Sturmian bounds for H₇⁶⁺ as a piece of the simple cubic lattice

Nuclei 1–7, each of charge 1, are fixed at (0,0,1), (0,1,1), (1,1,0), (1,1,1), (1,1,2), (1,2,0) and (2,1,1), in units of 1.5. An electron in ℝ³, at distances r₁, …, r₇ from them, has H = −½Δ − 1/r₁ − … − 1/r₇ in atomic units. We enclose its ground energy E.

Bounds are rounded outwards (lower ones down, upper ones up), and the ratios Mv/v up for E's lower bound and down for its upper one. Gaps and percentages of −E come from the printed bounds.

The point group C₂ makes the sites within {1,6}, {2,3} and {5,7} equivalent. The table gives the distances Rᵢⱼ, the potential of the other charges Zⱼ, and ⟨H⟩ (rounded up) in each nucleus's own 1s orbital. Distances, overlaps and matrices are shown rounded, but used unrounded.
site | to 1 | to 2 | to 3 | to 4 | to 5 | to 6 | to 7 | Σ Zⱼ/Rᵢⱼ | 1s energy
1 | 0 | 1.5 | 2.60 | 2.12 | 2.60 | 3.67 | 3.35 | 2.48 | −2.85
2 | 1.5 | 0 | 2.12 | 1.5 | 2.12 | 2.60 | 3 | 2.99 | −3.27
4 | 2.12 | 1.5 | 1.5 | 0 | 1.5 | 2.12 | 1.5 | 3.61 | −3.73
5 | 2.60 | 2.12 | 3 | 1.5 | 0 | 3.35 | 2.12 | 2.63 | −2.98
Site 4 gives E ≤ −3.73, and merging all 7 units of charge gives E ≥ −24.5.

In the inner product of −½Δ + k²/2, k/rᵢ = Σₙ Pᵢₙ/n, where Pᵢₙ projects on the n² Sturmians of shell n about site i (hydrogen orbitals, all with exponent k). So H ≥ −k²/2 exactly when K = Σ ZᵢPᵢₙ/n is at most k (Birman–Schwinger). Past shell N, replacing 1/n by 1/(N+1) raises K and gives a lower bound on E, while replacing it by 0 gives an upper bound. As Σₙ Pᵢₙ = 1, either leaves a finite matrix.

For N = 1, K ≤ 3.5 + ½Σ ZᵢPᵢ₁, and that sum's nonzero eigenvalues are those of Mᵢⱼ = S(Rᵢⱼ)Zⱼ, with the overlap S(R) = (1+kR)e^(−kR). For a positive v, the top one lies between the least and greatest (Mv)ᵢ/vᵢ (Collatz–Wielandt). At k = 4.1, S(1.5) = 0.015, S(2.12) = 0.0016 and the rest are under 0.0005. Here are M, with its columns summed over equivalent sites, and a v:
M | 1,6 | 2,3 | 4 | 5,7 | v | Mv/v
1 | 1.000 | 0.016 | 0.002 | <0.001 | 1 | 1.018
2 | 0.016 | 1.002 | 0.015 | 0.002 | 1 | 1.035
4 | 0.003 | 0.031 | 1 | 0.031 | 1 | 1.065
5 | <0.001 | 0.002 | 0.015 | 1.002 | 1 | 1.019
So K ≤ 3.5 + 1.065/2 ≤ 4.1, and E ≥ −8.405.
For the upper bound, K ≥ Σ ZᵢPᵢ₁. At k = 1.75, S(1.5) = 0.263, S(2.12) = 0.115, S(2.60) = 0.059, S(3) = 0.033, S(3.35) = 0.019 and S(3.67) = 0.012. Here are M, with its columns summed over equivalent sites, and a v:
M | 1,6 | 2,3 | 4 | 5,7 | v | Mv/v
1 | 1.012 | 0.321 | 0.115 | 0.078 | 2 | 1.802
2 | 0.321 | 1.115 | 0.263 | 0.148 | 3 | 1.778
4 | 0.230 | 0.525 | 1 | 0.525 | 4 | 1.771
5 | 0.078 | 0.148 | 0.263 | 1.115 | 2 | 1.940
So K reaches 1.771 ≥ 1.75, and E ≤ −1.53125.

More shells, with k tuned, give these bounds in interval arithmetic. Only functions invariant under C₂ are needed, as the ground state is positive.
N | functions | tail 7/(N+1) | lower | upper | gap/(−E) | time
1 | 4 | 7/2 | −8.08 | −1.58 | 161% | 40 ms
2 | 18 | 7/3 | −4.92 | −2.48 | 61% | 40 ms
3 | 50 | 7/4 | −4.22 | −3.27 | 24% | 40 ms
4 | 106 | 7/5 | −4.09 | −3.78 | 7.7% | 60 ms
6 | 320 | 1 | −4.046 | −4.010 | 0.89% | 0.2 s
8 | 716 | 7/9 | −4.039 | −4.023 | 0.40% | 0.8 s
11 | 1774 | 7/12 | −4.0350 | −4.0288 | 0.15% | 6.0 s
From N = 6 to 11 the gap falls like N^−2.9. The upper bound passes site 4's −3.73 by N = 4. An uncertified Ritz calculation in 337 Gaussians gives −4.0327.

A cut only misprices the weight beyond it. Here, uncertified, are the N = 11 trial state's weights ⟨Pᵢₙ⟩ in percent, the Gaussians' ⟨1/rᵢ⟩ = −∂E/∂Zᵢ, and the same derivative of the N = 2 lower bound.
site | n=1 | 2 | 3 | 4 | 5 | 6 | n>6 | ⟨1/rᵢ⟩ | at N=2
1 | 2.2 | 9.5 | 25.4 | 34.1 | 20.6 | 5.0 | 3.2 | 0.506 | 0.965
2 | 11.9 | 26.4 | 34.5 | 20.7 | 4.4 | 0.7 | 1.4 | 0.743 | 1.20
4 | 46.0 | 38.0 | 13.0 | 1.6 | 0.9 | 0.1 | 0.4 | 1.21 | 1.72
5 | 4.9 | 16.9 | 34.0 | 30.4 | 10.0 | 1.6 | 2.2 | 0.601 | 1.04
So ⟨−½Δ⟩ ≈ −4.033 + 2×0.506 + 2×0.743 + 1.21 + 2×0.601 ≈ 0.88. Cutting only some sites from 8 shells to 2 drops the lower bound from −4.039 to −4.333 for {1,6} (7.3% of −E), −4.246 for {5,7} (5.1%), −4.157 for {2,3} (2.9%) and −4.047 for {4} (0.20%).

Taking one nucleus away, with the others fixed, releases its repulsion less the rise in E:
removed | N | new E | repulsion lost | net energy released
1 | 9 | [−3.5674, −3.5582] | [2.4781, 2.4782] | [2.001, 2.017]
2 | 7 | [−3.407, −3.386] | [2.9943, 2.9944] | [2.345, 2.373]
4 | 9 | [−3.056, −3.045] | [3.6094, 3.6095] | [2.619, 2.637]
5 | 7 | [−3.502, −3.482] | [2.6258, 2.6259] | [2.072, 2.100]
Losing nucleus 4 provably releases most among these.